Ground-state bootstrap of three planar rotors with gear-like coupling

The angles φⱼ have period 2π, and nⱼ = −i ∂/∂φⱼ has no cut-off. H = n₁² + n₂² + 2n₃² + V, with
  V = −cos 2φ₃ − 4 cos(2φ₁ + φ₃) − 4 cos(2φ₂ + φ₃).
Bound the ground energy E₀ on both sides.

Bounds are rounded outwards (lower ones down, upper ones up). Gaps and growth factors come from the printed numbers.

The ground state is invariant under φ₂ → φ₂ + π, φ₁ → φ₁ + π, (φ₁, φ₂, φ₃) → (−φ₁, −φ₂, −φ₃) and (φ₁, φ₂) → (φ₂, φ₁). For an angle θ, write i[H, θ] = 2κm with [θ, m] = i, and V′ = i[m, V]. The stationarity of m sin tθ is the recursion 2κt⟨m cos tθ m⟩ = ⟨V′ sin tθ⟩ − ½κt³⟨cos tθ⟩. For instance, at t = 1:
  θ = 2φ₁ + φ₃: κ = 6, m = (n₁ + n₃)/3, V′ = (2 sin 2φ₃ + 12 sin(2φ₁ + φ₃) + 4 sin(2φ₂ + φ₃))/3
    ⟨m cos θ m⟩ = (6 − 9⟨cos(2φ₁ + φ₃)⟩ + ⟨cos(2φ₁ − φ₃)⟩ + 2⟨cos(2φ₁ − 2φ₂)⟩ − ⟨cos(2φ₁ + 3φ₃)⟩ − 6⟨cos(4φ₁ + 2φ₃)⟩ − 2⟨cos(2φ₁ + 2φ₂ + 2φ₃)⟩)/36
  θ = 2φ₃: κ = 8, m = 0.5n₃, V′ = sin 2φ₃ + 2 sin(2φ₁ + φ₃) + 2 sin(2φ₂ + φ₃)
    ⟨m cos θ m⟩ = (1 − 8⟨cos 2φ₃⟩ + 2⟨cos(2φ₁ − φ₃)⟩ + 2⟨cos(2φ₂ − φ₃)⟩ − ⟨cos 4φ₃⟩ − 2⟨cos(2φ₁ + 3φ₃)⟩ − 2⟨cos(2φ₂ + 3φ₃)⟩)/32

For a real periodic F, H is the local energy ε = (H exp F)/exp F plus a positive form in the operators ∂ⱼ − ∂ⱼF. Take
  F = 0.1 cos 2φ₃ + 0.4 cos(2φ₁ + φ₃) + 0.4 cos(2φ₂ + φ₃)
  ∂₁F = −0.8 sin(2φ₁ + φ₃)
  ∂₂F = −0.8 sin(2φ₂ + φ₃)
  ∂₃F = −0.2 sin 2φ₃ − 0.4 sin(2φ₁ + φ₃) − 0.4 sin(2φ₂ + φ₃)
  ε = −1 − 0.2 cos 2φ₃ − 1.6 cos(2φ₁ + φ₃) − 0.16 cos(2φ₁ − φ₃) − 1.6 cos(2φ₂ + φ₃) − 0.16 cos(2φ₂ − φ₃) − 0.32 cos(2φ₁ − 2φ₂) + 0.04 cos 4φ₃ + 0.16 cos(2φ₁ + 3φ₃) + 0.16 cos(2φ₂ + 3φ₃) + 0.48 cos(4φ₁ + 2φ₃) + 0.32 cos(2φ₁ + 2φ₂ + 2φ₃) + 0.48 cos(4φ₂ + 2φ₃)
A sum of squares proves ε ≥ −4.2, so E₀ ≥ −4.2. With more harmonics,
  F = 0.1 cos 2φ₃ + 0.49 cos(2φ₁ + φ₃) + 0.49 cos(2φ₂ + φ₃) − 0.01 cos(4φ₁ + 2φ₃) − 0.05 cos(2φ₁ + 2φ₂ + 2φ₃) − 0.01 cos(4φ₂ + 2φ₃)
  ε = −1.503 − 0.2 cos 2φ₃ − 0.8052 cos(2φ₁ + φ₃) − 0.196 cos(2φ₁ − φ₃) − 0.8052 cos(2φ₂ + φ₃) − 0.196 cos(2φ₂ − φ₃) + 0.008 cos 4φ₁ + 0.04 cos(2φ₁ + 2φ₂) − 0.4962 cos(2φ₁ − 2φ₂) + 0.008 cos 4φ₂ + 0.04 cos 4φ₃ + 0.196 cos(2φ₁ + 3φ₃) + 0.196 cos(2φ₂ + 3φ₃) + 0.4803 cos(4φ₁ + 2φ₃) − 0.3198 cos(2φ₁ + 2φ₂ + 2φ₃) + 0.4803 cos(4φ₂ + 2φ₃) + 0.0196 cos(4φ₁ − 2φ₂ + φ₃) + 0.0196 cos(2φ₁ − 4φ₂ − φ₃) − 0.008 cos(4φ₁ + 4φ₃) − 0.0008 cos(4φ₁ − 4φ₂) − 0.04 cos(2φ₁ + 2φ₂ + 4φ₃) − 0.008 cos(4φ₂ + 4φ₃) − 0.0588 cos(6φ₁ + 3φ₃) − 0.2156 cos(4φ₁ + 2φ₂ + 3φ₃) − 0.2156 cos(2φ₁ + 4φ₂ + 3φ₃) − 0.0588 cos(6φ₂ + 3φ₃) + 0.0012 cos(8φ₁ + 4φ₃) + 0.008 cos(6φ₁ + 2φ₂ + 4φ₃) + 0.0208 cos(4φ₁ + 4φ₂ + 4φ₃) + 0.008 cos(2φ₁ + 6φ₂ + 4φ₃) + 0.0012 cos(8φ₂ + 4φ₃)
Now ε ≥ −3.7, so E₀ ≥ −3.7.

At level L, an operator O combines products of up to L of V's exponentials, and of up to L − 1 with one nⱼ. Every state has ⟨O†O⟩ ≥ 0, and the ground state is stationary and has ⟨O†[H, O]⟩ ≥ 0 too. The least and greatest ⟨H⟩ that they allow bound E₀, by exactly checked semidefinite duals. The gap is from the lower bound to the best trial energy, relative to the energy gained from V, −E₀ ≈ 2.39.

L | operators | lower, from ⟨O†O⟩ alone | lower | upper | gap | seconds
1 | 10 | −3.36 | −2.90 | none | 0.21 | 0.1
2 | 46 | −2.477 | −2.4027 | 3.45 | 0.0039 | 0.7
3 | 138 | −2.4007 | −2.393386 | −0.19 | 3.4×10⁻⁵ | 25

Trial states give E₀ ≤ −1.39 (a product state) and E₀ ≤ −2.393304 (all |nⱼ| ≤ 9). With constraints left out at level 2:

restriction | lower | distance from the best trial energy grows by
no exponential multiplies an nⱼ | −2.490 | ×10
only multiples of one term's angle | −2.417 | ×2.5
⟨O†[H, O]⟩ ≥ 0 only at level 1, stationarity kept | −2.469 | ×8.1
no product of two exponentials | −2.52 | ×13
no new operator uses 2φ₁ + φ₃ or 2φ₂ + φ₃ | −2.86 | ×50

The constraints bound other means too. The last two columns are uncertified.

mean of | certified at level 2, with ⟨H⟩ ≤ the trial energy | an optimum of ⟨O†O⟩ ≥ 0 at level 1 | product state
cos(2φ₁ + φ₃) | [0.503, 0.537] | 0.59 | 0.44
cos 2φ₃ | [0.141, 0.176] | 0.32 | 0.42
n₁² | [0.59, 0.70] | 0.57 | 0.73
n₁n₂ | [−0.084, −0.043] | −0.067 | 0 within 10⁻⁴
n₃² | [0.298, 0.340] | 0.27 | 0.56

Second-order perturbation theory gives −2.729, which is provably too low. The harmonic approximation min V + ½Σω, with min V ≈ −9 and ω ≈ 2.65, 5.66, 8.54, gives −0.575, which is provably too high.